Temple and Schur bounds for Cu₄ as a butterfly

All 4 sites are Cu²⁺ (s = 1/2). H = Σ J Sᵢ·Sⱼ over 5 bonds (model values, cm⁻¹):
J = 130 on 2–3
J = 100 on 1–4, 2–4
J = 70 on 1–3
J = 30 on 1–2
Bound E(S), the lowest energy of total spin S, and find the ground state's spin.

Bounds are rounded outwards (lower ones down, upper ones up), and the terms of Schur's sum are rounded up. Errors and differences come from the printed numbers.

With S(…) summing spins, H is H₀ = 30 S₁·S₂ + 100 S(1,2)·S(3,4) plus V = −30 S₁·S₃ + 30 S₂·S₃. If S(1,2) and S(3,4) have spins a and b, H₀ has Kambe's levels ε = −35 a(a+1) − 50 b(b+1) + 50 S(S+1) − 22.5. Piece by piece,
  −30 S₁·S₃ ≥ −30×(1/2)×(1/2) = −7.5
  30 S₂·S₃ ≥ −30×(1/2)×(1/2 + 1) = −22.5
So V ≥ −7.5 − 22.5 = −30.

By Weyl, a sector's nth level is at least its nth ε − 30; ρ is this bound for n = 2. Its first Kambe state has ⟨H⟩ = η ≥ E, where each bond of V adds J × projection factors × the dot product of the groups it joins. V's squared elements w to other states follow from 6j symbols, and only nonzero ones are listed. Temple gives E ≥ η − Σw/(ρ − η) if η < ρ. The Schur complement gives E ≥ L if L < ρ and Σ w/(ε − 30 − L) ≤ η − L.

S = 1, 3 multiplets: (a, b) = (1, 1) at ε = −92.5, (0, 1) at −22.5, (1, 0) at 7.5.
  η = −92.5 − 30×(1/2)×(1/2)×(−1) + 30×(1/2)×(1/2)×(−1) = −92.5, and ρ = −52.5.
  To (0, 1) at −22.5: w = (−30 − 30)²×1/8 = 450
  Temple: E ≥ −92.5 − 450/40 ≥ −103.75.
  Schur: L = −101.66 works, as 450/49.16 ≤ 9.154 ≤ 9.16.

S = 0, 2 multiplets: (a, b) = (1, 1) at ε = −192.5, (0, 0) at −22.5.
  η = −192.5 − 30×(1/2)×(1/2)×(−2) + 30×(1/2)×(1/2)×(−2) = −192.5, and ρ = −52.5.
  To (0, 0) at −22.5: w = (−30 − 30)²×3/16 = 675
  Temple: E ≥ −192.5 − 675/140 ≥ −197.33.
  Schur: L = −197.17 works, as 675/144.67 ≤ 4.666 ≤ 4.67.

Diagonalization certifies −98.585 ≤ E(1) ≤ −98.584. Errors from that upper end, relative to η − E ≈ −92.5 + 98.584 = 6.084, with Schur and Ritz keeping the lowest Kambe states exactly:
  Weyl: ≥ −122.5 (393%)
  Temple: ≥ −103.75 (85%)
  1 state: ≥ −101.66 (51%), ≤ −92.5 (100%)
  2 states: ≥ −98.649 (1.1%), ≤ −98.42 (2.7%)
Second-order perturbation theory, −92.5 − 450/70 ≈ −98.93, is too low by 5.7% of η − E.

For other spins Weyl gives E(2) ≥ 77.5 from (1, 1). So S = 0 is lowest, by between −98.585 + 192.5 = 93.915 and −98.584 + 197.17 = 98.586 cm⁻¹.